A one-dimensional cluster ABC with contact forces

The real line holds one particle A of mass 1, one particle B of mass 2 and one particle C of mass 4. H = Σpᵢ²/2mᵢ + Σgᵢⱼδ(xᵢ − xⱼ) over three pairs (ħ = 1), where g(AB) = −1, g(AC) = 0 and g(BC) = −1. Is ABC stable, and where is the bottom E of its spectrum?

Decimal bounds, including those on the margin of stability, are rounded outwards (lower ones down, upper ones up). Percentages come from the printed bounds.

A pair of reduced mass μ has the cusp exp(−κ|x|), with κ = −μg: κ(AB) = 1 × 2/3 = 2/3, κ(AC) = 0 × 4/5 = 0 and κ(BC) = 1 × 4/3 = 4/3. So AB is bound at −½ × 2/3 × 1 = −1/3 and BC is bound at −½ × 4/3 × 1 = −2/3.

Hall–Post: the internal kinetic energy is the sum of the pairs' relative ones with weights (mᵢ + mⱼ)/7, and each weight divides that pair's energy. That gives E ≥ −(1/3)/(3/7) − (2/3)/(6/7) = −14/9 ≥ −1.5556.

Barta: E is at least the least Hψ/ψ of any positive ψ. The product ψ of the three cusps cancels every δ, and decays in each gap at the rate a = Σκ of the pairs spanning it. With vᵢ = −∂ᵢ ln ψ/mᵢ, the three orderings up to reflection have
ordering | a | v | Hψ/ψ = −Σ½mv² | probability
ABC | 2/3, 4/3 | −2/3, −1/3, 1/3 | −2/9 − 1/9 − 2/9 = −5/9 | 1/2
ACB | 2/3, 2 | −2/3, −1/3, 1 | −2/9 − 2/9 − 1 = −13/9 | 1/3
BAC | 2, 4/3 | −1, 2/3, 1/3 | −1 − 2/9 − 2/9 = −13/9 | 1/6
The least value, in ACB and BAC, proves E ≥ −13/9 ≥ −1.4445. The probabilities go as 1/Πa, and averaging gives E ≤ −1.

The v need not be a gradient. Squaring ∂ᵢ + mᵢvᵢ proves E ≥ −max Σ½mv² whenever the separation speeds of two neighbours, before and after their exchange, add up to at least −2g: 2 for AB, 0 for AC and 2 for BC. The optimum rounds to this, with v reversed and negated in mirror images.
ordering | v | Σ½mv²
ABC | −0.97, −0.42, 0.45 | 1.05185
ACB | −0.6, −0.28, 0.85 | 1.0593
BAC | −0.85, 0.6, 0.28 | 1.0593
In ACB, for instance, AC has 0.32 − 0.32 = 0 with CAB and CB has 1.13 + 0.87 = 2 with ABC. Hence E ≥ −1.0593.

For an upper bound, let the rate in a gap depend freely on the two groups that it separates: a = 0.77 for A–BC, 1.9 for B–AC and 1.5 for C–AB.
ordering | probability | v | Σ½mv² | contacts Σga
ABC | 0.4556 | −0.77, −0.365, 0.375 | 0.7109 | −0.77 − 1.5 = −2.27
ACB | 0.3597 | −0.77, −0.2825, 0.95 | 1.359 | −1.9
BAC | 0.1847 | −0.95, 0.4, 0.375 | 1.264 | −1.9
The unrounded entries give E ≤ −1.0226, and sums of 3, 8 and 24 such functions give −1.0282, −1.0339 and −1.0348 (0.54 s).

Against E ≤ −1.0348, relative gaps are 50% for Hall–Post, 40% for Barta and 2.1% for the unrounded v, whose bound is −1.0565 (8 ms). Uncertified, the optimum's multipliers (and the trial state) give probability 0.380 (0.425) to ABC, 0.403 (0.384) to ACB and 0.217 (0.191) to BAC, while ⟨δ⟩ is 0.74 (0.71) for AB, 0.48 (0.53) for AC and 1.37 (1.36) for BC.

Thresholds are −2/3 for A + BC, −1/3 for C + AB and 0 for B + AC. So ABC is stable, by at least 0.3681 and at most 0.3899, against A + BC.